The saturation field of a spin-(1, ½) Heisenberg strip with two sites, one triangle and one square per cell

Each cell n ∈ ℤ has spins aₙ and bₙ of lengths 1 and ½ (ħ = 1), and

H = H₀ − h Sᶻ_total, with H₀ = Σₙ [aₙ·bₙ + aₙ·aₙ₊₁ + aₙ·aₙ₊₂ + bₙ·bₙ₊₁].

Bracket h_sat, the least h at which the polarized state is a ground state.

Upper bounds are rounded up.

The polarized state has ⟨H₀⟩ = 1/2 + 2 × 1 + 1/4 = 2.75 per cell. A magnon (one spin lowered by a step) of momentum k costs an eigenvalue of h + T, where the Hermitian matrix T has

T_aa = −4.5 + 2 cos k + 2 cos 2k, T_bb = −2 + cos k, T_ab = 0.5√2.

With u = cos k, det(h + T) = h² + 4u²h + 3uh − 8.5h + 4u³ − 6u² − 10.5u + 12.5. This is h(h − 1.5) at k = 0 and h² − 7.5h + 13 at k = π. Over all k, the largest root in h occurs at k ≈ 0.581π. Below it a magnon lowers the energy, so h_sat ≥ h₁ ≈ 6.858529.

For each spin let ν = s − Sᶻ and β = S⁺/√(2s). Then, summing the quadratic form over sites, H = const + β†(h + T)β + V, with

V = Σₙ [ν(aₙ)ν(bₙ) + ν(aₙ)ν(aₙ₊₁) + ν(aₙ)ν(aₙ₊₂) + ν(bₙ)ν(bₙ₊₁) + (h − 4.5) ν(aₙ)(ν(aₙ) − 1)/2].

Every part is nonnegative at h₁, so h_sat = h₁ exactly.

For comparison, H is the sum of the translates of

K = (1/2) (a₁·b₁ + a₂·b₂ + a₁·a₂ + a₂·a₃) + a₁·a₃ + b₁·b₂ − h[(1/3) (aᶻ₁ + aᶻ₂ + aᶻ₃) + (1/2) (bᶻ₁ + bᶻ₂)],

whose polarized state lies below all its states with 1, 2, 3 and 4 magnons beyond h ≈ 7.9802, 6.547, 5.045 and 3.957 respectively (no larger number needs more than the highest of these), so h_sat ≤ 7.981. Adding to K the best terms that cancel between translates gives 6.85853.

With coupling g on bₙ·bₙ₊₁, the cluster b₁…a₄ confirms each h₁ as h_sat to 0.00001:

g | h₁ | reached at
−1 | 6.8207 | k ≈ 0.580π
0.25 | 6.8405 | k ≈ 0.581π
0.5 | 6.8458 | k ≈ 0.581π
1.5 | 6.8751 | k ≈ 0.582π
2 | 6.8976 | k ≈ 0.584π
3 | (23 + √33)/4 ≈ 7.1861 | k = π